Four spin-½ fermions on Haldane's sphere at 2l = 5 with Gaussian repulsion in the n = 1 level, total spin 1

N = 4 spin-½ fermions share the 6 orbitals of one Landau level on a sphere, a finite shell with l = 5/2. That is the value 2l = (3/2) N − 1 of the singlet ν = 2/3 state. With n_m the number of pairs of angular momentum 2l − m (spin triplets for odd m, singlets otherwise), and Haldane's pseudopotentials V_m as coefficients,
H = 0.752 n₀ + 0.713 n₁ + 0.682 n₂ + 0.66 n₃ + 0.644 n₄ + 0.636 n₅.
These are the rounded values for exp(−r²/8) in the n = 1 Landau level, with r the chord in magnetic lengths ℓ and radius √(3/2). There is no neutralizing background. Bound the lowest energy E with total spin S = 1.

After allowing for any numerical error, bounds are rounded outwards (lower ones down, upper ones up), and the certificate's constant down. Gaps come from the printed numbers.

The 6 numbers n_m ≥ 0 sum to 6, of which S(S + 1)/2 + 3N(N − 2)/8 = 4 are triplets. Spread evenly over the pair states they give 4.1873, the mean energy of all 105 states with S = S_z = 1. The best S = 1 vector in 16 occupation states (9 ms) gives E ≤ 4.0941. Gaps to the upper bound are given as shares of the 0.0932 gained below that mean.

Minimizing ⟨H⟩ over mean n_m, under conditions that every state obeys, bounds E from below. The rank-k density multipole has the square G_k = 4 + 2 Σ R_k(m) n_m ≥ 0, where the 6j symbol in R_k(m) = 6(−1)^m{5/2 5/2 5−m; 5/2 5/2 k} makes it a polynomial in x = (5 − m)(6 − m)/17.5 − 1: R₁ = x, R₂ = (105 x² + 6 x − 35)/64. The spin density gives G′_k = 12 + 2 (Σ_triplet − 3 Σ_singlet) R_k n_m ≥ 0.
With G₁ alone, the minimum 4.0851 has n₁ = 2.3, n₂ = 2 and n₅ = 1.7, where R₁ ≈ 0.143, −0.314, −1.000 and G₁ = 0.
Each row gives the bound, and the multipole that its minimum violates most (relative to its constant term), both from unrounded n_m.
conditions | E ≥ | gap | worst multipole | time
G_k, k ≤ 1 | 4.0851 | 9.7% | all ≥ 0 | <1 ms
all G_k, G′_k | 4.0851 | 9.7% | all ≥ 0 | <1 ms
Onsager's choice, subtracting the potential's own multipole expansion, gives 4.0819 (gap 13%).

A rounded certificate for the full linear program subtracts
0.0337 G₁ + 0.0002 (triplets − 4)
from H, leaving the constant −0.13400 and pair energies ≥ 0.70317. So E ≥ 6·0.70317 − 0.13400 ≥ 4.0850. The best trial state's excess of 0.0091 over that sits, by unrounded values, in G₁ (85%), n₃ (10%) and n₄ (4%), with the other 1% in smaller terms. The unrounded certificate, which isn't printed, proves the stronger 4.0851.

For cubic O, O†O + OO† has no three-body part, so it constrains the n_m too. Its positivity for O = a†a†a† (T1: 10 blocks up to 2×2, 10 ms) leaves the bound as it is. Adding O = a†a†a (T2: 15 blocks up to 6×6, 30 ms) gives 4.0856 (gap 9.1%). In all, 4.0856 ≤ E ≤ 4.0941, with the lower bound from the run with T2, whose own certificate isn't printed.

The mean n_m at each optimum, and the structure factor from all the unrounded n_m (uncertified):
m | x | spread evenly | linear program | + T1, T2 | best trial
0 | 0.71 | 1.05 | 0 | 0.00 | 0.04
1 | 0.14 | 2.40 | 2.30 | 2.11 | 2.42
2 | −0.31 | 0.67 | 2.00 | 2.00 | 1.26
3 | −0.66 | 1.33 | 0 | 0.63 | 0.99
4 | −0.89 | 0.29 | 0 | 0.00 | 0.70
5 | −1.00 | 0.27 | 1.70 | 1.26 | 0.59
G_k/4 for k = 1, …, 5, linear program: 0, 0.86, 0.01, 2.11, 0.24.
+ T1, T2: 0.00, 0.72, 0.40, 1.75, 0.35.
Best trial: 0.06, 0.71, 0.49, 1.08, 0.83.

The same conditions, spin by spin:
S | E ≥ | E ≤
0 | 4.0852 | 4.0854
1 | 4.0856 | 4.0941
2 | 4.0869 | 4.0871
So the ground state has S = 0. A Zeeman term −B S_z forces S = 2 when B > 0.0015, and can't when 0 ≤ B < 0.0007.